Bounds on the lowest ²Σ⁺ and ⁴Π levels of BeH₂³⁺ (line with spacings R and 3R/2, R = 1.25 bohr)

Three electrons move in the continuum around fixed nuclei: Be, H(1) and H(2) lie on a line in that order, with spacings R and 3R/2, where R = 1.25. In atomic units Ĥ = h₁ + h₂ + h₃ + 1/r₁₂ + 1/r₁₃ + 1/r₂₃, with h = −∇²/2 − 4/r_Be − 1/r_H(1) − 1/r_H(2). Energies omit the nuclear repulsion, 4/1.25 + 1/1.875 + 4/3.125 ≈ 5.013. The point group is C∞v, of whose rotations about the z axis only multiples of 45° are used to sort the states. In each of the sectors ²Σ⁺ (totally symmetric) and ⁴Π (transforming like x), the levels are E₀ ≤ E₁ ≤ …, with each multiplet counted once. Enclose E₀.

Bounds are rounded outwards (lower ones and ρ down, upper ones up). Percentage gaps come from the printed numbers.

The simplest bound unites the centres. With the hydrogen-like g_A = −∇²/2 − 6/r_A, h = (2/3)g_Be + (1/6)g_H(1) + (1/6)g_H(2), so dropping the repulsion and filling each g's shells gives at least −40.5 for doublets (1s² 2s) and −27 for quartets (1s 2s 2p). The states of h below −0.82 are counted by the eigenvalues above 1 of its Birman–Schwinger kernel. Expanding that in 1950 Sturmians, with a bound on the rest, shows that eigenvalue number 32 is at most 0.978, so there are only 31: 11×σ + 6×π + 3×δ + φ. Gaussian orbitals |i⟩ approximate those, and 7×σ + 3×π + δ more allow for correlation. Bounds on their residuals prove h ≥ Σ eᵢ|i⟩⟨i| − 0.82(1 − P), where P projects on all 46. These are the main ones used below, with their radius about the centre of charge, their mean inverse distance from each kind of centre (which shows where they sit) and their e:

orbital | √⟨r²⟩ | ⟨1/r_Be⟩ | ⟨1/r_H(1)⟩ | ⟨1/r_H(2)⟩ | e
1σ | 0.837 | 4.00 | 0.81 | 0.32 | −9.128
2σ | 1.02 | 1.02 | 1.52 | 0.47 | −3.717
1π | 1.39 | 1.05 | 0.71 | 0.33 | −2.989
3σ | 1.86 | 1.05 | 0.51 | 0.27 | −2.754
4σ | 2.2 | 0.54 | 0.68 | 1.04 | −2.307
2π | 2.1 | 0.55 | 0.61 | 0.44 | −1.817
5σ | 2.3 | 0.56 | 0.72 | 0.38 | −1.774
1δ | 2.3 | 0.52 | 0.48 | 0.31 | −1.608
1φ | 3.6 | 0.32 | 0.32 | 0.25 | −1.005

Without repulsion a configuration has its bare energy, the sum of its e. Bazley's projection restores part of the repulsion: by Cauchy–Schwarz, 1/r₁₂ is at least the operator that is (Q r₁₂ Q)⁻¹ on a set Q of orbital pairs and 0 elsewhere. One use of it is to split Ĥ into pairs, as half the sum of hᵢ + hⱼ + 2/rᵢⱼ. Each term is then above −11.324 (³Σ⁺) as a triplet and −14.080 (¹Σ⁺) as a singlet. That gives (3/4)(−11.324 − 14.080) ≥ −19.053 for doublets, which have on average 3/2 pairs of each kind, and (3/2)(−11.324) ≥ −16.986 for quartets, whose three pairs are all triplets. With the three projected repulsions kept together, a state with an electron outside P is only known to lie above the other two electrons' bound plus that electron's −0.82. That is a ceiling on the bounds, at −16.065 − 0.82 = −16.885 for doublets and −12.037 − 0.82 = −12.857 for quartets. With all pairs in Q, the sectors with the lowest bounds are:

sector | lowest configuration | bare | configurations | E₀ ≥
²Σ⁺ | (1σ)² 2σ | −9.128 − 9.128 − 3.717 = −21.973 | 4102 | −18.231
²Π | (1σ)² 1π | −9.128 − 9.128 − 2.989 = −21.245 | 5513 | −17.450
²Δ | (1σ)² 1δ | −9.128 − 9.128 − 1.608 = −19.864 | 3980 | ceiling
²Φ | (1σ)² 1φ | −9.128 − 9.128 − 1.005 = −19.261 | 2577 | ceiling
⁴Π | 1σ 2σ 1π | −9.128 − 3.717 − 2.989 = −15.834 | 2622 | −13.610
⁴Σ⁺ | 1σ 2σ 3σ | −9.128 − 3.717 − 2.754 = −15.599 | 1752 | −13.557
⁴Σ⁻ | 1σ (1π)² | −9.128 − 2.989 − 2.989 = −15.106 | 1188 | ceiling
⁴Δ | 1σ 2σ 1δ | −9.128 − 3.717 − 1.608 = −14.453 | 1850 | ceiling
⁴Φ | 1σ 2σ 1φ | −9.128 − 3.717 − 1.005 = −13.850 | 1198 | ceiling

The next bare energies in ²Σ⁺ are (1σ)² 3σ at −21.010, (1σ)² 4σ at −20.563 and (1σ)² 5σ at −20.030. The next bare energies in ⁴Π are 1σ 1π 3σ at −14.871, 1σ 2σ 2π at −14.662 and 1σ 1π 4σ at −14.424. With Q limited to pairs of the lowest orbitals (26 s in all), the ceiling and the first two levels' bounds are:

orbitals | ²Σ⁺ ceiling | E₀ ≥ | E₁ ≥ | ⁴Π ceiling | E₀ ≥ | E₁ ≥
2 | −17.228 | −19.163 | −18.716 | −12.938 | −15.103 | −14.873
4 | −17.223 | −19.158 | −18.711 | −12.933 | −14.091 | −13.931
5 | −17.191 | −18.679 | −18.598 | −12.928 | −13.926 | −13.741
8 | −17.183 | −18.591 | −18.138 | −12.911 | −13.725 | −13.588
13 | −17.180 | −18.585 | −17.817 | −12.910 | −13.709 | −13.278
18 | −17.164 | −18.559 | −17.795 | −12.897 | −13.696 | −13.122
31 | −17.157 | −18.548 | −17.786 | −12.894 | −13.687 | −12.991
38 | −17.108 | −18.482 | −17.725 | −12.879 | −13.654 | −12.968
46 | −16.885 | −18.231 | −17.487 | −12.857 | −13.610 | −12.941

For a normalized ψ of K symmetrized correlated Gaussians, λ = ⟨Ĥ⟩ is an upper bound and r = (Ĥ − λ)ψ is the residual. If λ < ρ ≤ E₁, then (Ĥ − E₀)(Ĥ − ρ) ≥ 0, which gives Temple's E₀ ≥ λ − ‖r‖²/(ρ − λ). Even with half its kinetic energy, h is certified to stay above −18.5. So with T the electrons' kinetic energy and any s > 0, Ĥ + c ≥ (T + s)/2 for c = 55.5 + s/2. Dividing the product by Ĥ + c discounts the residual's short wavelengths, and gives the weighted bound E₀ ≥ λ − μ(ρ + c)/(ρ − λ) for a certified μ ≥ 2⟨r|(T + s)⁻¹|r⟩. Both norms are rounded up far enough to cover the rounding of λ.

²Σ⁺ has ρ = −17.487, s = 20 and c = 65.5:

K | λ | ‖r‖² | μ | Temple's bound | weighted bound | seconds
4 | −17.847 | 84.3 | 0.289 | −252.1 | −56.391 | 0.1
8 | −17.973 | 45.9 | 0.0907 | −112.5 | −26.934 | 0.3
16 | −18.023 | 41.4 | 0.0537 | −95.3 | −22.834 | 0.7
32 | −18.053 | 26.4 | 0.0189 | −64.7 | −19.657 | 1.9
64 | −18.062 | 12.6 | 0.00426 | −40.0 | −18.418 | 6.7
128 | −18.0638 | 6.65 | 0.000939 | −29.6 | −18.1420 | 25
256 | −18.0641 | 3.47 | 0.000187 | −24.08 | −18.0797 | 110

In the last row ρ − λ = 0.5771, so the weighted bound subtracts 0.000187·48.013/0.5771 ≤ 0.0156.

⁴Π has ρ = −12.941, s = 20 and c = 65.5 (its Gaussians also reach ⁴Φ, which Bazley's bound puts above −12.857):

K | λ | ‖r‖² | μ | Temple's bound | weighted bound | seconds
4 | −13.353 | 55.8 | 0.205 | −148.8 | −39.505 | 0.2
8 | −13.484 | 41.8 | 0.0961 | −90.5 | −22.786 | 0.6
16 | −13.549 | 25.5 | 0.0387 | −55.5 | −16.895 | 1.7
32 | −13.576 | 16.9 | 0.0177 | −40.2 | −15.042 | 4.7
64 | −13.585 | 10.3 | 0.00539 | −29.6 | −14.025 | 15
128 | −13.588 | 5.39 | 0.00155 | −21.92 | −13.714 | 53
256 | −13.5895 | 3.52 | 0.000353 | −19.02 | −13.6182 | 220

In the last row ρ − λ = 0.6485, so the weighted bound subtracts 0.000353·52.559/0.6485 ≤ 0.0287.

Here are the lower bounds together. In brackets is each one's gap to the best upper bound, relative to the ionization energy (the ion's ground energy, from a separate trial function, less this level's upper bound: −15.912 + 18.064 = 2.152 for ²Σ⁺) and the mean electron repulsion (2.001 for ⁴Π).

method | ²Σ⁺ | ⁴Π
united centres | −40.5 (1043%) | −27 (670%)
bare | −21.973 (182%) | −15.834 (112%)
pairs | −19.053 (46%) | −16.986 (170%)
Bazley, 46 orbitals | −18.231 (7.8%) | −13.610 (1.0%)
Temple | −24.08 (280%) | −19.02 (271%)
weighted | −18.0797 (0.72%) | −13.6182 (1.4%)
E₀ ∈ | [−18.0797, −18.0641] | [−13.610, −13.5895]

⁴Π − ²Σ⁺ is in [4.4541, 4.4902], and the first row whose bound on ⁴Π proves that order is "bare". Adding at least 5.013 for the centres puts ²Σ⁺ above −13.067, at least 1.030 above separated ground-state Be²⁺ + H + H⁺ (at most −(4 − 5/16)² − 1/2 ≤ −14.097, by a screened 1s² trial function). Adding at least 5.013 for the centres puts ⁴Π above −8.597, at least 0.403 above separated ground-state Be³⁺ + H + H (−8 − 1/2 − 1/2 = −9). The lowest doublet is ²Σ⁺, as the same methods give ²Π ≥ −17.450 and at least −16.885 in every other sector. The lowest quartet is ⁴Π, as the same methods give ⁴Σ⁺ ≥ −13.557 and at least −12.857 in every other sector. The last trial functions have these means, which are not bounds (Σ runs over the electrons or their pairs, and equivalent centres are averaged):

state | kinetic energy | r₁₂ | Σ1/rᵢⱼ | Σ1/r_Be | Σ1/r_H(1) | Σ1/r_H(2)
²Σ⁺ | 14.952 | 1.43 | 3.507 | 8.081 | 2.936 | 1.265
⁴Π | 10.861 | 1.83 | 2.001 | 5.605 | 2.835 | 1.195